Quantum free energy of an octic well at T = 2

With ħ and Boltzmann's constant 1, H = p²/2 + V on the whole line, and V = (1/2)x⁸ − x². Bound F = −T ln Z, where Z = tr e^(−H/T).

Bounds are rounded outwards (lower ones down, upper ones up), and the gaps between them come from the printed numbers, unless stated otherwise.

Take a Gaussian state centred at 0 with variances 2/7 in x and 5/2 in p. By Wick, ⟨x⁸⟩ = 240/343 and ⟨x²⟩ = 2/7, so ⟨H⟩ = 5/4 + 120/343 − 2/7 = 1803/1372. The variances' product is (n + ½)² = 5/7, and that Bose occupation n gives the entropy S = (n + 1)ln(n + 1) − n ln n ≈ 0.7660. Any state has ⟨H⟩ − TS ≥ F (Gibbs–Bogoliubov), so F ≤ −0.2178.

Oscillator states |n⟩ of frequency 8/3 have ⟨H⟩ ≈ 0.0432587n⁴ + 0.0865173n³ + 0.216293n² + 1.13137n + 0.544055, whose lowest values are 0.544, 2.021, 5.056, 11.725, 25.142. By Peierls's inequality their Boltzmann factors sum to at most Z, so all those with n ≤ 39 together give F ≤ −0.3786.

From below, V = x² − 3/2 + P with P = ((1/2)x⁴ + x² + 3/2)(x² − 1)² ≥ 0. Dropping P lowers every level, and leaves a harmonic well with floor −3/2 and ω² = 2. The floor plus T ln(2 sinh(ω/2T)), about −1.5000 − 0.6517, gives F ≥ −2.1517.

Golden–Thompson, tr e^(A+B) ≤ tr e^A e^B, puts F above its classical value: Z ≤ √(T/2π) ∫e^(−V/T). The first factor is 0.56419, and interval arithmetic puts the integral at most 2.86725, so F ≥ −0.9620. Keeping ω²x²/2 with the kinetic energy, for ω = 2, Mehler's kernel gives Z ≤ √(ω/(2π sinh(ω/T))) ∫exp((κx² − V)/T) with κ = ω²/2 − Tω tanh(ω/2T) ≈ 0.1515. The first factor is 0.52044, and with κ unrounded the integral is at most 2.9903, so F ≥ −0.8846.

Jensen's inequality for paths about their centroid (Feynman–Hibbs) smears V with variance 1/(12T) = 1/24 into (1/2)x⁸ + (7/12)x⁶ + (35/192)x⁴ − (2269/2304)x² − 9181/221184. The same formula then bounds Z from below, with an integral of at least 2.46828, so F ≤ −0.6623. Binding paths to their centroid with frequency ω = 4 (Feynman–Kleinert) cuts the variance to v = (T/ω²)(u coth u − 1) ≈ 0.03912941, where u = ω/2T, and adds T ln(sinh u/u) − ω²v/2 ≈ 0.009843. The potential is then about 0.5x⁸ + 0.5478x⁶ + 0.1608x⁴ − 0.9874x² − 0.02916. Unrounded, it gives an integral of at least 2.4782, so F ≤ −0.6703.

Another split, picked for its gap in a larger basis, is V = (1333/125)x² − 19683/1250 + P with P = ((1/2)x⁴ + (9/5)x² + 243/50)(x² − 9/5)². Now keep P, and let Π project on the harmonic well's lowest states. The levels of ΠHΠ bound F from above. Replacing P by the smaller PΠ(ΠPΠ)⁻¹ΠP (Bazley–Fox) bounds it from below, and changes only finitely many harmonic levels, so the rest sum exactly. Gaps are relative to the estimated mean energy above V's minimum, Δ ≈ 1.78.
states | F ≥ | F ≤ | gap/Δ | time
2 | −4.945 | 0.467 | 304% | <0.01 s
4 | −0.983 | −0.429 | 31% | <0.01 s
6 | −0.722 | −0.662 | 3.4% | <0.01 s
8 | −0.706 | −0.673 | 1.9% | <0.01 s
12 | −0.6968 | −0.6940 | 0.16% | <0.01 s
16 | −0.69624 | −0.69595 | 0.016% | <0.01 s
24 | −0.6961605 | −0.6961525 | 0.00045% | <0.01 s
32 | −0.6961582 | −0.6961572 | 5.6×10⁻⁵% | <0.01 s
With 12 states the first levels lie in [0.3070, 0.3080], [1.719, 1.721], [4.36, 4.38], [7.81, 7.84], [11.91, 12.06]. With the first split, 12 states would leave an unrounded gap of 11% of Δ. That split's harmonic bound beats the first row's lower bound.

These are the bounds on F over a range of temperatures, with each simple method's parameters chosen anew.
T | harmonic: F ≥ | classical: F ≥ | Mehler: F ≥ | 32 states | Gaussian: F ≤ | Peierls: F ≤ | Hibbs: F ≤ | Kleinert: F ≤
8 | −13.288 | −9.457 | −9.399 | [−9.279, −9.277] | −7.601 | −8.478 | −9.273 | −9.274
4 | −5.305 | −3.232 | −3.163 | [−3.015, −3.014] | −2.127 | −2.527 | −3.001 | −3.004
2 | −2.152 | −0.962 | −0.885 | [−0.697, −0.696] | −0.217 | −0.378 | −0.662 | −0.670
1 | −0.981 | −0.248 | −0.166 | [0.075, 0.076] | 0.340 | 0.298 | 0.159 | 0.133
1/2 | −0.574 | −0.108 | −0.026 | [0.278, 0.279] | 0.448 | 0.447 | 0.460 | 0.382